A lower bound worked in full for HCCBO, (4e, 4o)

The model geometry is linear, with these bond lengths in Å: B–O 1.21; B–C1 1.49; C1–C2 1.21; C2–H 1.07. H is the Coulomb Hamiltonian of 4 electrons in the 4 natural orbitals of a ¹A₁ CASSCF/cc-pVDZ solution, with 11 inner orbitals (9 a₁, 1 b₁, 1 b₂) kept full.

Orbitals (C2v labels; main atomic weights):
1 (b₁), 2 (b₂): π(B–O); O 2p 75%, B 2p 23%
3 (b₁), 4 (b₂): π*(B–O); B 2p 62%, O 2p 21%, non-valence 13%

With E_pq = Σ_σ a†_pσ a_qσ, and leaving out the constant energy of the nuclei and inner orbitals, H = Σ h_pq E_pq + ½ Σ (pq|rs)(E_pq E_rs − δ_qr E_ps). The integrals below, rounded to whole millihartrees (mEh), define this finite model, whose lower bounds say nothing about the continuum. Those not related to them by permutation symmetry are zero.
h₁₁ = −2255, h₂₂ = −2255, h₃₃ = −1512, h₄₄ = −1512, h₁₃ = −463, h₂₄ = 463
(11|11) = 626, (22|22) = 626, (33|33) = 545, (44|44) = 545, (11|22) = 571, (11|33) = 558, (11|44) = 517, (22|33) = 517, (22|44) = 558, (33|44) = 502
(12|12) = 28, (13|13) = 166, (14|14) = 16, (23|23) = 16, (24|24) = 166, (34|34) = 22
(11|13) = 169, (11|24) = −149, (12|14) = −10, (12|23) = 10, (12|34) = −20, (13|22) = 149, (13|24) = −135, (13|33) = 118, (13|44) = 107, (14|23) = −16, (14|34) = 5, (22|24) = −169, (23|34) = −5, (24|33) = −107, (24|44) = −118

Enclose its lowest singlet energy E by a trial state and a certificate short enough to check.

Energy bounds are rounded outwards (lower ones down, upper ones up), and floors on eigenvalues and the certificate's constant are rounded down. Gaps come from the printed energies.

The determinant Φ with occupations |2200⟩ has E₀ = 2h₁₁ + 2h₂₂ + (11|11) + (22|22) + 4(11|22) − 2(12|12) = −5540. These orthogonal functions have its spin:
E₃₁E₄₂Φ, with squared norm 4 and coupling to Φ 4(13|24) − 2(14|23) = −508
E₃₁²Φ/2, with coupling to Φ (13|13) = 166, lies −2h₁₁ + 2h₃₃ − (11|11) + (33|33) − 4(11|22) + 4(22|33) + 2(12|12) − 2(23|23) = 1213 above it
E₄₂²Φ/2, with coupling to Φ (24|24) = 166
E₃₁²E₄₂²Φ/4, with coupling to Φ 0
On Φ and these, H − E₀ has the lower triangle [0; −508, 6080; 166, −500, 1213; 166, −500, 0, 1213; 0, −508, 166, 166, 2546]. The coefficients 1, 0.07, −0.11, −0.11, 0.03 give E ≤ −5540 − 71.6468/1.0447 ≤ −5608.58. Full CI, which is numerically exact, gives E ≤ −5610.868, so the correlation energy E₀ − E is 70.868 mEh.

On 4 electrons, H is a sum over pairs of K = (h + h′)/3 + v, where h and h′ act on the pair's two electrons and v is their repulsion. A singlet has on average 3 singlet and 3 triplet pairs. Each costs at least K's lowest eigenvalue for its spin (the D condition). The normalized pair 11 has 2×(−2255)/3 + 626 = −877.3, and 12 has (−2255 − 2255)/3 + 571 ± 28. Here are K's blocks, as rounded lower triangles, each with a floor on its eigenvalues that was proved by exact elimination.
Singlet 11, 13, 22, 24, 33, 44: [−877.3; 20.7, −531.7; 28.0, 14.1, −877.3; −14.1, −36.0, −20.7, −531.7; 166.0, −51.4, 16.0, −7.1, −463.0; 16.0, 7.1, 166.0, 51.4, 22.0, −463.0] ≥ −954.9
Singlet 12, 14, 23, 34: [−904.3; −4.7, −722.7; 4.7, −155.0, −722.7; −151.0, −42.3, 42.3, −484.0] ≥ −954.6
Triplet 12, 14, 23, 34: [−960.3; 15.3, −754.7; 15.3, 115.0, −754.7; −119.0, −52.3, −52.3, −528.0] ≥ −991.0
Triplet 13, 24: [−863.7; −4.0, −863.7] ≥ −867.7
So E ≥ −3×954.9 − 3×991.0 = −5837.7, a gap of 320% of the correlation energy.

Holes give the Q condition. The full shell has the Fock elements F₁₁ = −2255 + 626 + 2×571 − 28 + 2×558 − 166 + 2×517 − 16 = 1453, F₂₂ = −2255 + 626 + 2×571 − 28 + 2×517 − 16 + 2×558 − 166 = 1453, F₃₃ = −1512 + 545 + 2×558 − 166 + 2×517 − 16 + 2×502 − 22 = 1983, F₄₄ = −1512 + 545 + 2×517 − 16 + 2×558 − 166 + 2×502 − 22 = 1983, F₁₃ = 321 and F₂₄ = −321, and the energy tr(h + F) = −662. Its 4 holes have −F for h and the same repulsion, and form 3 singlet and 3 triplet pairs.
Singlet 11, 13, 22, 24, 33, 44: [−342.7; 87.7, −421.3; 28.0, 14.1, −342.7; −14.1, −36.0, −87.7, −421.3; 166.0, 15.6, 16.0, −7.1, −777.0; 16.0, 7.1, 166.0, −15.6, 22.0, −777.0] ≥ −846.9
Singlet 12, 14, 23, 34: [−369.7; −52.0, −612.3; 52.0, −155.0, −612.3; −151.0, 5.0, −5.0, −798.0] ≥ −846.6
Triplet 12, 14, 23, 34: [−425.7; −32.0, −644.3; −32.0, 115.0, −644.3; −119.0, −5.0, −5.0, −842.0] ≥ −874.7
Triplet 13, 24: [−753.3; −4.0, −753.3] ≥ −757.4
So E ≥ −662 − 3×846.9 − 3×874.7 = −5826.8, a gap of 305%.

Subtracting squares first does better. Let γ_pq = ⟨E_pq⟩ and Γ_pq,rs = Σ_στ ⟨a†_pσ a†_qτ a_sτ a_rσ⟩ = Γ_qp,sr = Γ_rs,pq in a real state, so that ⟨H⟩ = Σ h_pq γ_pq + ½ Σ (pr|qs) Γ_pq,rs. ‖B‖² is ⟨B†B⟩ summed over any spin components, P†_pq = a†_p↑a†_q↓ + a†_q↑a†_p↓ (one term if p = q), and σ_pq = a†_p σ a_q with Pauli's matrices.
s₁ = ‖E₂₄ − 0.97E₁₃ + 0.27E₄₂ − 0.27E₃₁‖² = 0.0729γ₁₁ + 0.0729γ₂₂ + 0.9409γ₃₃ + γ₄₄ + 1.0138Γ₁₃,₃₁ + 1.0729Γ₂₄,₄₂ + 0.5238Γ₁₁,₃₃ − 1.0638Γ₁₂,₃₄ − 2.0858Γ₁₄,₃₂ + 0.54Γ₂₂,₄₄
s₂ = ‖P†₂₂ + 0.27P†₁₁ + 0.15P†₄₄ + 0.06P†₃₃‖² = 1.099 − 0.0729γ₁₁ − γ₂₂ − 0.0036γ₃₃ − 0.0225γ₄₄ + 0.03645Γ₁₁,₁₁ + 0.5Γ₂₂,₂₂ + 0.0018Γ₃₃,₃₃ + 0.01125Γ₄₄,₄₄ + 0.27Γ₁₁,₂₂ + 0.0162Γ₁₁,₃₃ + 0.0405Γ₁₁,₄₄ + 0.06Γ₂₂,₃₃ + 0.15Γ₂₂,₄₄ + 0.009Γ₃₃,₄₄
s₃ = ‖σ₂₂ + 0.76σ₂₄‖² = 3γ₂₂ + 1.7328γ₄₄ + 4.56γ₂₄ − 3Γ₂₂,₂₂ − 1.1552Γ₂₄,₂₄ − 0.5776Γ₂₄,₄₂ − 4.56Γ₂₂,₂₄
s₄ = ‖P†₁₁ + 0.83P†₁₃ − 0.3P†₂₄‖² = 2.5578 − 1.6889γ₁₁ − 0.09γ₂₂ − 0.6889γ₃₃ − 0.09γ₄₄ − 1.66γ₁₃ + 0.5Γ₁₁,₁₁ + 0.6889Γ₁₃,₁₃ + 0.6889Γ₁₃,₃₁ + 0.09Γ₂₄,₂₄ + 0.09Γ₂₄,₄₂ + 1.66Γ₁₁,₁₃ − 0.6Γ₁₁,₂₄ − 0.498Γ₁₃,₂₄ − 0.498Γ₁₃,₄₂
s₅ = ‖P†₁₂ + 0.19P†₂₃ − 0.13P†₃₄‖² = 2.106 − γ₁₁ − 1.0361γ₂₂ − 0.053γ₃₃ − 0.0169γ₄₄ − 0.38γ₁₃ + 0.0494γ₂₄ + Γ₁₂,₁₂ + Γ₁₂,₂₁ + 0.0361Γ₂₃,₂₃ + 0.0361Γ₂₃,₃₂ + 0.0169Γ₃₄,₃₄ + 0.0169Γ₃₄,₄₃ + 0.38Γ₁₂,₂₃ + 0.38Γ₁₂,₃₂ − 0.26Γ₁₂,₃₄ − 0.26Γ₁₂,₄₃ − 0.0494Γ₂₃,₃₄ − 0.0494Γ₂₃,₄₃
s₆ = ‖P†₁₁ − 0.28P†₂₂ + 0.14P†₃₃ − 0.01P†₄₄‖² = 1.0981 − γ₁₁ − 0.0784γ₂₂ − 0.0196γ₃₃ − 0.0001γ₄₄ + 0.5Γ₁₁,₁₁ + 0.0392Γ₂₂,₂₂ + 0.0098Γ₃₃,₃₃ + 0.00005Γ₄₄,₄₄ − 0.28Γ₁₁,₂₂ + 0.14Γ₁₁,₃₃ − 0.01Γ₁₁,₄₄ − 0.0392Γ₂₂,₃₃ + 0.0028Γ₂₂,₄₄ − 0.0014Γ₃₃,₄₄
s₇ = ‖E₁₄ + 0.62E₃₄ − 0.49E₂₃ − 0.3E₁₂‖² = 0.09γ₂₂ + 0.2401γ₃₃ + 1.3844γ₄₄ − 0.6γ₂₄ + 0.09Γ₁₂,₂₁ + Γ₁₄,₄₁ + 0.2401Γ₂₃,₃₂ + 0.3844Γ₃₄,₄₃ − 0.6Γ₁₂,₄₁ + 0.294Γ₁₃,₂₂ − 0.98Γ₁₃,₄₂ − 0.372Γ₁₄,₂₃ + 1.24Γ₁₄,₄₃ − 0.6076Γ₂₄,₃₃
s₈ = ‖E₁₃ + 0.98E₂₄ − 0.01E₄₂‖² = 0.0001γ₂₂ + γ₃₃ + 0.9604γ₄₄ + Γ₁₃,₃₁ + 0.9605Γ₂₄,₄₂ − 0.02Γ₁₂,₃₄ + 1.96Γ₁₄,₃₂ − 0.0196Γ₂₂,₄₄
s₉ = ‖E₂₃ + 0.41E₁₄ + 0.17E₃₄ + 0.07E₁₂‖² = 0.0049γ₂₂ + γ₃₃ + 0.197γ₄₄ + 0.0574γ₂₄ + 0.0049Γ₁₂,₂₁ + 0.1681Γ₁₄,₄₁ + Γ₂₃,₃₂ + 0.0289Γ₃₄,₄₃ + 0.0574Γ₁₂,₄₁ + 0.14Γ₁₃,₂₂ + 0.82Γ₁₃,₄₂ + 0.0238Γ₁₄,₂₃ + 0.1394Γ₁₄,₄₃ + 0.34Γ₂₄,₃₃

In ⟨H⟩ − 220s₁ − 190s₂ − 8.1s₃ − 37.4s₄ − 57.6s₅ − 90s₆ − 50s₇ − 40.4s₈ − 35s₉, these coefficients change:
constant: −1.099×190 − 2.5578×37.4 − 2.106×57.6 − 1.0981×90 ≥ −524.61
γ₁₁: −2255 − 0.0729×220 + 0.0729×190 + 1.6889×37.4 + 57.6 + 90 ≈ −2046.42
γ₂₂: −2255 − 0.0729×220 + 190 − 3×8.1 + 0.09×37.4 + 1.0361×57.6 + 0.0784×90 − 0.09×50 − 0.0001×40.4 − 0.0049×35 ≈ −2039.91
γ₃₃: −1512 − 0.9409×220 + 0.0036×190 + 0.6889×37.4 + 0.053×57.6 + 0.0196×90 − 0.2401×50 − 40.4 − 35 ≈ −1775.14
γ₄₄: −1512 − 220 + 0.0225×190 − 1.7328×8.1 + 0.09×37.4 + 0.0169×57.6 + 0.0001×90 − 1.3844×50 − 0.9604×40.4 − 0.197×35 ≈ −1852.33
γ₁₃: −926 + 1.66×37.4 + 0.38×57.6 ≈ −842.03
γ₂₄: 926 − 4.56×8.1 − 0.0494×57.6 + 0.6×50 − 0.0574×35 ≈ 914.21
Γ₁₁,₁₁: 313 − 0.03645×190 − 0.5×37.4 − 0.5×90 ≈ 242.37
Γ₁₂,₁₂: 571 − 57.6 = 513.4
Γ₁₂,₂₁: 28 − 57.6 − 0.09×50 − 0.0049×35 ≈ −34.27
Γ₁₃,₁₃: 558 − 0.6889×37.4 ≈ 532.24
Γ₁₃,₃₁: 166 − 1.0138×220 − 0.6889×37.4 − 40.4 ≈ −123.2
Γ₁₄,₄₁: 16 − 50 − 0.1681×35 ≈ −39.88
Γ₂₂,₂₂: 313 − 0.5×190 + 3×8.1 − 0.0392×90 ≈ 238.77
Γ₂₃,₂₃: 517 − 0.0361×57.6 ≈ 514.92
Γ₂₃,₃₂: 16 − 0.0361×57.6 − 0.2401×50 − 35 ≈ −33.08
Γ₂₄,₂₄: 558 + 1.1552×8.1 − 0.09×37.4 ≈ 563.99
Γ₂₄,₄₂: 166 − 1.0729×220 + 0.5776×8.1 − 0.09×37.4 − 0.9605×40.4 ≈ −107.53
Γ₃₃,₃₃: 272.5 − 0.0018×190 − 0.0098×90 ≈ 271.28
Γ₃₄,₃₄: 502 − 0.0169×57.6 ≈ 501.03
Γ₃₄,₄₃: 22 − 0.0169×57.6 − 0.3844×50 − 0.0289×35 ≈ 0.8
Γ₄₄,₄₄: 272.5 − 0.01125×190 − 0.00005×90 ≈ 270.36
Γ₁₁,₁₃: 338 − 1.66×37.4 ≈ 275.92
Γ₁₁,₂₂: 28 − 0.27×190 + 0.28×90 = 1.9
Γ₁₁,₂₄: −20 + 0.6×37.4 = 2.44
Γ₁₁,₃₃: 166 − 0.5238×220 − 0.0162×190 − 0.14×90 ≈ 35.09
Γ₁₁,₄₄: 16 − 0.0405×190 + 0.01×90 ≈ 9.21
Γ₁₂,₂₃: 20 − 0.38×57.6 ≈ −1.89
Γ₁₂,₃₂: 298 − 0.38×57.6 ≈ 276.11
Γ₁₂,₃₄: −270 + 1.0638×220 + 0.26×57.6 + 0.02×40.4 = −20.18
Γ₁₂,₄₁: −20 + 0.6×50 − 0.0574×35 ≈ 7.99
Γ₁₂,₄₃: −32 + 0.26×57.6 ≈ −17.02
Γ₁₃,₂₂: 20 − 0.294×50 − 0.14×35 = 0.4
Γ₁₃,₂₄: −40 + 0.498×37.4 ≈ −21.37
Γ₁₃,₄₂: −32 + 0.498×37.4 + 0.98×50 − 0.82×35 ≈ 6.93
Γ₁₄,₂₃: −40 + 0.372×50 − 0.0238×35 ≈ −22.23
Γ₁₄,₃₂: −270 + 2.0858×220 − 1.96×40.4 ≈ 109.69
Γ₁₄,₄₃: 10 − 1.24×50 − 0.1394×35 ≈ −56.88
Γ₂₂,₂₄: −338 + 4.56×8.1 ≈ −301.06
Γ₂₂,₃₃: 16 − 0.06×190 + 0.0392×90 ≈ 8.13
Γ₂₂,₄₄: 166 − 0.54×220 − 0.15×190 − 0.0028×90 + 0.0196×40.4 ≈ 19.24
Γ₂₃,₃₄: −10 + 0.0494×57.6 ≈ −7.15
Γ₂₃,₄₃: −214 + 0.0494×57.6 ≈ −211.15
Γ₂₄,₃₃: −10 + 0.6076×50 − 0.34×35 = 8.48
Γ₃₃,₄₄: 22 − 0.009×190 + 0.0014×90 ≈ 20.42
Sharing each, unrounded, among its equal moments gives new integrals, and a new K.
Singlet 11, 13, 22, 24, 33, 44: [−879.53; −3.37, −864.82; 1.90, 0.28, −882.40; 1.73, −7.22, 2.60, −840.95; 35.09, −31.59, 8.13, 6.00, −640.87; 9.21, 7.07, 19.24, 48.60, 20.42, −694.17] ≥ −884.87
Singlet 12, 14, 23, 34: [−882.98; 7.36, −822.47; −3.23, 43.73, −789.85; −18.60, −61.78, 43.21, −707.33] ≥ −884.96
Triplet 12, 14, 23, 34: [−814.44; −0.63, −742.70; 1.34, −65.96, −723.68; −1.58, −4.90, −50.37, −708.92] ≥ −814.48
Triplet 13, 24: [−618.42; −14.15, −625.89] ≥ −636.80
So E ≥ −524.61 − 3×884.96 − 3×814.48 = −5622.93, a gap of 17%, and with the short trial state −5622.93 ≤ E ≤ −5608.58.

What each square buys, with the weights optimized afresh each time:
square | E ≥ with those up to it | E ≥ with all but it
s₁ | −5701.9 | −5804.7
s₂ | −5695.1 | −5691.0
s₃ | −5668.4 | −5660.9
s₄ | −5658.7 | −5640.3
s₅ | −5644.4 | −5647.8
s₆ | −5636.3 | −5642.4
s₇ | −5625.1 | −5635.0
s₈ | −5623.7 | −5625.0
s₉ | −5622.4 | −5623.7

A semidefinite program over all squares of aa, a†a† and a†a (DQG) certifies −5612.588 (a gap of 2.4%, in 0.04 s). Adding T1 and T2′, the sums of two squares of cubic operators whose three-electron terms cancel, gives −5611.351 (a gap of 0.68%, in 0.09 s).